Three lower bounds compared for a quadratic-plus-sextic potential in two dimensions

(a) A particle in two dimensions has H = −∇² + V with V = 2r⁶ + 2r² (ħ²/2m = 1). E₀ is its lowest energy. Bound E₀ by a solvable potential, by a factorization and by Temple's inequality.
(b) As in (a), with V = 2r⁶ + 4r².

Bounds are rounded outwards (lower ones down, upper ones up), and energy variances are rounded up. Gaps, percentages and ratios of misses come from the rounded numbers as printed.

(a) The ground state has no node, so work among radial states. Here ∇²ψ = ψ″ + ψ′/r, with weight r.

The harmonic potential V₀ = 4r² has levels eₙ = 2(4n + 2). Since
  V − V₀ + 4/5 = 2r⁶ − 2r² + 4/5 = 2r²(r² − 1/2)² + 2(r² − 5/8)² + 3/160 ≥ 0
min–max gives E₀ ≥ 4 − 4/5 = 16/5.

For real W(r), integrating ‖ψ′ + Wψ‖² by parts gives H = A†A + U, with A = d/dr + W and U = V + div W − W², where div W = W′ + W/r (it is enough to treat ψ that vanish near r = 0). As A†A ≥ 0, E₀ ≥ inf U, and a number lies under U if the difference can be written with no negative term. With W = kr³ + br² + ar, U = (2 − k²)r⁶ − 2bkr⁵ − (2ak + b²)r⁴ − 2abr³ + (−a² + 4k + 2)r² + 3br + 2a, and inf U is largest near a = 2.12, b = −0.592 and k = 1.15. For W = 7r³/6 − 19r²/30 + 32r/15,
  div W = 14r²/3 − 19r/10 + 64/15 and W² = 49r⁶/36 − 133r⁵/90 + 4841r⁴/900 − 608r³/225 + 1024r²/225
  U = 23r⁶/36 + 133r⁵/90 − 4841r⁴/900 + 608r³/225 + 476r²/225 − 19r/10 + 64/15
  U − 389/100 = (r − 1)²[(r − 2/5)²(23r²/36 + 49r/15 + 451/225) + 16r/1125 + 4111/652500] + (169/1044)(r − 36/65)² ≥ 0
so E₀ ≥ 389/100 = 3.89.

Let E₁ be the next level in this sector. The harmonic potential V₀ = 9r² has levels eₙ = 3(4n + 2). Since
  V − V₀ + 41/8 = 2r⁶ − 7r² + 41/8 = (r² − 1)²(2r² + 2) + 2(r² − 5/4)² ≥ 0
min–max gives E₁ ≥ 18 − 41/8 = 103/8. If E₁ ≥ ρ, then (H − E₀)(H − ρ) ≥ 0, so a state of mean energy η < ρ and variance σ² gives Temple's bounds η − σ²/(ρ − η) ≤ E₀ ≤ η.

For ψ = (1 + r²)φ with φ = e^(−2r²), (H − 4)ψ = (2r⁸ + 2r⁶ − 14r⁴ + 6r²)φ. Averaging over the normalized φ², ⟨rⁿ⁺²⟩/⟨rⁿ⟩ = (n + 2)/8, so ⟨r²⟩ = 1/4, ⟨r⁴⟩ = 1/8, ⟨r⁶⟩ = 3/32, ⟨r⁸⟩ = 3/32, ⟨r¹⁰⟩ = 15/128, ⟨r¹²⟩ = 45/256, ⟨r¹⁴⟩ = 315/1024 and ⟨r¹⁶⟩ = 315/512. Then
  ‖ψ‖² = ⟨r⁴ + 2r² + 1⟩ = 1/8 + 1/2 + 1 = 13/8
  (ψ, (H − 4)ψ) = ⟨2r¹⁰ + 4r⁸ − 12r⁶ − 8r⁴ + 6r²⟩ = 15/64 + 3/8 − 9/8 − 1 + 3/2 = −1/64
  ‖(H − 4)ψ‖² = ⟨4r¹⁶ + 8r¹⁴ − 52r¹² − 32r¹⁰ + 220r⁸ − 168r⁶ + 36r⁴⟩ = 315/128 + 315/128 − 585/64 − 15/4 + 165/8 − 63/4 + 9/2 = 45/32
so η = 4 + (−1/64)/(13/8) = 415/104 and σ² = (45/32)/(13/8) − (1/104)² < 0.866. Thus E₀ ≥ 415/104 − 0.866/(103/8 − 415/104) > 3.892.

So 3.892 ≤ E₀ ≤ 3.991, a gap of 2.5% of the zero-point energy. Numerically (uncertified) E₀ ≈ 3.9509. On the same scale the lower bounds 3.200, 3.890 and 3.892 miss it by 19%, 1.5% and 1.5%, and the upper by 1.0%.

(b) The harmonic potential V₀ = 49r²/9 has levels eₙ = (7/3)(4n + 2). Since
  V − V₀ + 1/2 = 2r⁶ − 13r²/9 + 1/2 = (r² − 1/2)²(2r² + 2) + r²/18 ≥ 0
min–max gives E₀ ≥ 14/3 − 1/2 = 25/6.

With W = br³ + ar, U = (2 − b²)r⁶ − 2abr⁴ + (−a² + 4b + 4)r² + 2a, and inf U is largest near a = 2.29 and b = 0.549. For W = r³/2 + 23r/10,
  div W = 2r² + 23/5 and W² = r⁶/4 + 23r⁴/10 + 529r²/100
  U = 7r⁶/4 − 23r⁴/10 + 71r²/100 + 23/5
  U − 73/16 = 7r⁶/4 − 23r⁴/10 + 71r²/100 + 3/80 = (7/4)r²(r² − 7/10)² + (3/20)(r² − 1/2)² + r²/400 ≥ 0
so E₀ ≥ 73/16 > 4.562.

The harmonic potential V₀ = 9r² has levels eₙ = 3(4n + 2). Since
  V − V₀ + 25/8 = 2r⁶ − 5r² + 25/8 = (r² − 1)²(2r² + 2) + 2(r² − 3/4)² ≥ 0
min–max gives E₁ ≥ 18 − 25/8 = 119/8.

For ψ = (1 + r²)φ with φ = e^(−2r²), (H − 5)ψ = (2r⁸ + 2r⁶ − 12r⁴ + 7r² − 1)φ. Averaging over the normalized φ², ⟨rⁿ⁺²⟩/⟨rⁿ⟩ = (n + 2)/8, so ⟨r²⟩ = 1/4, ⟨r⁴⟩ = 1/8, ⟨r⁶⟩ = 3/32, ⟨r⁸⟩ = 3/32, ⟨r¹⁰⟩ = 15/128, ⟨r¹²⟩ = 45/256, ⟨r¹⁴⟩ = 315/1024 and ⟨r¹⁶⟩ = 315/512. Then
  ‖ψ‖² = ⟨r⁴ + 2r² + 1⟩ = 1/8 + 1/2 + 1 = 13/8
  (ψ, (H − 5)ψ) = ⟨2r¹⁰ + 4r⁸ − 10r⁶ − 5r⁴ + 6r² − 1⟩ = 15/64 + 3/8 − 15/16 − 5/8 + 3/2 − 1 = −29/64
  ‖(H − 5)ψ‖² = ⟨4r¹⁶ + 8r¹⁴ − 44r¹² − 20r¹⁰ + 168r⁸ − 172r⁶ + 73r⁴ − 14r² + 1⟩ = 315/128 + 315/128 − 495/64 − 75/32 + 63/4 − 129/8 + 73/8 − 7/2 + 1 = 35/32
so η = 5 + (−29/64)/(13/8) = 491/104 and σ² = (35/32)/(13/8) − (29/104)² < 0.596. Thus E₀ ≥ 491/104 − 0.596/(119/8 − 491/104) > 4.662.

So 4.662 ≤ E₀ ≤ 4.722, a gap of 1.3% of the zero-point energy. Numerically (uncertified) E₀ ≈ 4.7106. On the same scale the lower bounds 4.166, 4.562 and 4.662 miss it by 12%, 3.2% and 1.0%, and the upper by 0.24%. Here Temple's inequality comes 0.1486/0.0486 ≈ 3.1 times closer than the factorization.